Sturmian bounds for H₅⁴⁺ as a piece of the simple cubic lattice

Nuclei 1–5, each of charge 1, are fixed at (0,1,0), (1,0,0), (1,1,0), (1,1,1) and (1,1,2), in units of 1.5. An electron in ℝ³, at distances r₁, …, r₅ from them, has H = −½Δ − 1/r₁ − … − 1/r₅ in atomic units. We enclose its ground energy E.

Bounds are rounded outwards (lower ones down, upper ones up), and the ratios Mv/v up for E's lower bound and down for its upper one. Gaps and percentages of −E come from the printed bounds.

The point group Cs makes the sites within {1,2} equivalent. The table gives the distances Rᵢⱼ, the potential of the other charges Zⱼ, and ⟨H⟩ (rounded up) in each nucleus's own 1s orbital. Distances, overlaps and matrices are shown rounded, but used unrounded.
site | to 1 | to 2 | to 3 | to 4 | to 5 | Σ Zⱼ/Rᵢⱼ | 1s energy
1 | 0 | 2.12 | 1.5 | 2.12 | 3.35 | 1.91 | −2.28
3 | 1.5 | 1.5 | 0 | 1.5 | 3 | 2.33 | −2.58
4 | 2.12 | 2.12 | 1.5 | 0 | 1.5 | 2.28 | −2.56
5 | 3.35 | 3.35 | 3 | 1.5 | 0 | 1.60 | −2.00
Site 3 gives E ≤ −2.58, and merging all 5 units of charge gives E ≥ −12.5.

In the inner product of −½Δ + k²/2, k/rᵢ = Σₙ Pᵢₙ/n, where Pᵢₙ projects on the n² Sturmians of shell n about site i (hydrogen orbitals, all with exponent k). So H ≥ −k²/2 exactly when K = Σ ZᵢPᵢₙ/n is at most k (Birman–Schwinger). Past shell N, replacing 1/n by 1/(N+1) raises K and gives a lower bound on E, while replacing it by 0 gives an upper bound. As Σₙ Pᵢₙ = 1, either leaves a finite matrix.

For N = 1, K ≤ 2.5 + ½Σ ZᵢPᵢ₁, and that sum's nonzero eigenvalues are those of Mᵢⱼ = S(Rᵢⱼ)Zⱼ, with the overlap S(R) = (1+kR)e^(−kR). For a positive v, the top one lies between the least and greatest (Mv)ᵢ/vᵢ (Collatz–Wielandt). At k = 3.1, S(1.5) = 0.054, S(2.12) = 0.011, S(3) = 0.00094 and the rest are under 0.0005. Here are M, with its columns summed over equivalent sites, and a v:
M | 1,2 | 3 | 4 | 5 | v | Mv/v
1 | 1.011 | 0.054 | 0.011 | <0.001 | 1 | 1.076
3 | 0.108 | 1 | 0.054 | 0.001 | 1 | 1.164
4 | 0.021 | 0.054 | 1 | 0.054 | 1 | 1.130
5 | 0.001 | 0.001 | 0.054 | 1 | 1 | 1.056
So K ≤ 2.5 + 1.164/2 ≤ 3.1, and E ≥ −4.805.
For the upper bound, K ≥ Σ ZᵢPᵢ₁. At k = 1.65, S(1.5) = 0.292, S(2.12) = 0.136, S(3) = 0.042 and S(3.35) = 0.026. Here are M, with its columns summed over equivalent sites, and a v:
M | 1,2 | 3 | 4 | 5 | v | Mv/v
1 | 1.136 | 0.292 | 0.136 | 0.026 | 4 | 1.650
3 | 0.585 | 1 | 0.292 | 0.042 | 5 | 1.718
4 | 0.272 | 0.292 | 1 | 0.292 | 4 | 1.783
5 | 0.052 | 0.042 | 0.292 | 1 | 2 | 1.793
So K reaches 1.650 ≥ 1.65, and E ≤ −1.36125.

More shells, with k tuned, give these bounds in interval arithmetic. Only functions invariant under Cs are needed, as the ground state is positive.
N | functions | tail 5/(N+1) | lower | upper | gap/(−E) | time
1 | 4 | 5/2 | −4.68 | −1.41 | 111% | 20 ms
2 | 17 | 5/3 | −3.31 | −2.13 | 40% | 20 ms
3 | 44 | 5/4 | −3.05 | −2.62 | 15% | 20 ms
4 | 90 | 1 | −2.99 | −2.83 | 5.4% | 20 ms
6 | 259 | 5/7 | −2.964 | −2.933 | 1.1% | 60 ms
8 | 564 | 5/9 | −2.958 | −2.945 | 0.44% | 0.3 s
12 | 1742 | 5/13 | −2.9547 | −2.9505 | 0.14% | 2.9 s
From N = 8 to 12 the gap falls like N^−2.8. The upper bound passes site 3's −2.58 by N = 3. An uncertified Ritz calculation in 251 Gaussians gives −2.9531.

A cut only misprices the weight beyond it. Here, uncertified, are the N = 12 trial state's weights ⟨Pᵢₙ⟩ in percent, the Gaussians' ⟨1/rᵢ⟩ = −∂E/∂Zᵢ, and the same derivative of the N = 2 lower bound.
site | n=1 | 2 | 3 | 4 | 5 | 6 | n>6 | ⟨1/rᵢ⟩ | at N=2
1 | 13.8 | 29.9 | 36.2 | 14.7 | 2.0 | 1.2 | 2.2 | 0.705 | 0.945
3 | 41.8 | 39.1 | 14.1 | 2.4 | 1.4 | 0.4 | 0.8 | 1.05 | 1.34
4 | 29.8 | 33.5 | 26.6 | 7.2 | 1.0 | 0.6 | 1.3 | 0.897 | 1.07
5 | 2.1 | 8.4 | 21.7 | 30.0 | 22.2 | 8.6 | 7.0 | 0.431 | 0.710
So ⟨−½Δ⟩ ≈ −2.953 + 2×0.705 + 1.05 + 0.897 + 0.431 ≈ 0.84. Cutting only some sites from 8 shells to 2 drops the lower bound from −2.958 to −3.114 for {5} (5.3% of −E), −3.056 for {1,2} (3.3%), −2.980 for {4} (0.75%) and −2.971 for {3} (0.44%).

Changing the charge of {1,2}, at N = 8:
charge | E
0.25 | [−2.0516, −2.0431]
0.5 | [−2.3229, −2.3133]
0.75 | [−2.623, −2.612]
1 | [−2.958, −2.945]
1.25 | [−3.333, −3.315]
1.5 | [−3.756, −3.725]
E is concave in it, with slope −2⟨1/r₁⟩. So the chords from 1 to 0.75 and 1.25 prove 0.64 ≤ ⟨1/r₁⟩ ≤ 0.776.